Dicke model of 4 + 4 qubits with a direct dipole coupling

Qubits with Pauli matrices X, Y, Z form groups of N = 4 and 4, and Σₛ sums over group s. They couple to an untruncated mode through q = a + a† and yₛ = ΣₛXᵢ/√Nₛ. In units of a's quantum,
H = a†a + 0.5Σ₁Zᵢ + 2Σ₂Zᵢ + 0.5qy₁ + 0.25qy₂ − 0.1y₁y₂.
Enclose the ground energy E over all spin sectors, and ⟨q²⟩.

Bounds are rounded outwards (lower ones down, upper ones up), and product states' energies are rounded up. Gaps come from the printed numbers.

With |A|² = A†A, a†a = |a − a†|²/4 + q²/4 − 1/2, so the commuting coordinates x = (q, y₁, y₂) have the potential xᵀKx/4, with K = [1, 1, 0.5; 1, 0, −0.2; 0.5, −0.2, 0]. The qubits' splittings are Δ = 1, 4. If each group were an oscillator (Holstein–Primakoff), the squared frequencies would be the eigenvalues of diag(1, 1, 4)(K + diag(0, 1, 4)), so z³ − 18z² + 30.84z + 1.96 = 0 and z ≈ −0.0613, 1.99, 16.1. A negative root means that ⟨X⟩ = 0 is unstable at large N, so there is no estimate. A product state with ⟨X⟩ = 0.466, 0.087, and each mode in its best Gaussian state, gives E ≤ −10.015. Ritz's method on 775 permutation-symmetric states about ⟨X⟩ = 0 gives E ≤ −10.217, a gain of C ≈ 0.202.

From below, subtract |A|²/4 for one operator A on each mode and each qubit, as if the ground state were a Gaussian in x.
For a: A = (a − a†) + 0.81q + 0.66y₁ + 0.11y₂. Its commutator leaves (0.81 − 1)/2 = −0.095.
For a qubit of group 1: A = −icY + 1.13(X − y₁/√4) + (0.54q + 0.9y₁ − 0.05y₂)/√4. Its own X has the weight 1.13 + (0.9 − 1.13)/4 = 1.0725, so c = 1/1.0725 ≈ 0.93240 makes the commutator supply 0.5Z. In the sum over the group, Σ(X − y/√N)² = N − y² and its cross terms cancel, so the group costs 4(c² + 1.13²)/4 ≤ 2.147.
For a qubit of group 2: A = −icY + 2.01(X − y₂/√4) + (0.22q − 0.11y₁ + 2y₂)/√4. Its own X has the weight 2.01 + (2 − 2.01)/4 = 2.0075, so c = 4/2.0075 ≈ 1.9925, and the cost is 4(c² + 2.01²)/4 ≤ 8.011.
Let W's rows be the linear forms in x that end each A. What is left of K is
K + diag(0, 1.13², 2.01²) − WᵀW = [0.0039, 0.0036, −0.0021; 0.0036, 0.0192, −0.0076; −0.0021, −0.0076, 0.0255].
That is positive semidefinite, with the nonzero pivots 0.0039, 0.016, 0.022, so E ≥ −0.095 − 2.147 − 8.011 = −10.253.

With more digits, and with parts of W left out:
restriction | lower bound | gap/C | time
no x in the mode's A (adiabatic) | −10.517 | 1.5 | 20 ms
W diagonal | −11.307 | 5.4 | 10 ms
no q in the qubits' A | −10.422 | 1.0 | 10 ms
no y in the mode's A | −10.395 | 0.88 | 10 ms
no restriction | −10.238 | 0.10 | 10 ms

Re-optimized squares give H + 0.05q² ≥ −10.135 and H − 0.05q² ≥ −10.409. Subtracting E ≤ −10.217 and dividing shows 1.64 ≤ ⟨q²⟩ ≤ 3.84 in the ground state, where a's vacuum has 1.

With one thing changed, and C taken afresh in each row:
change | product state's ⟨X⟩ | its energy | oscillator estimate | E | gap/C
mode–qubit couplings × 0.25 | 0, 0 | −10.000000 | −10.011243 | [−10.011201, −10.011187] | 0.0013
× 0.5 | 0, 0 | −10.00000 | −10.04184 | [−10.04118, −10.04094] | 0.0059
× 0.75 | 0, 0 | −10.0000 | −10.1084 | [−10.1024, −10.1002] | 0.022
× 1.5 | 0.93, 0.335 | −11.107 | unstable | [−11.304, −11.165] | 2.4
× 2 | 0.982, 0.563 | −13.596 | unstable | [−13.747, −13.634] | 3.0
each N × 4 | 0.466, 0.087 | −40.060 | unstable | [−40.322, −40.284] | 0.17
each N × 20 | 0.466, 0.087 | −200.300 | unstable | [−200.580, −200.475] | 0.60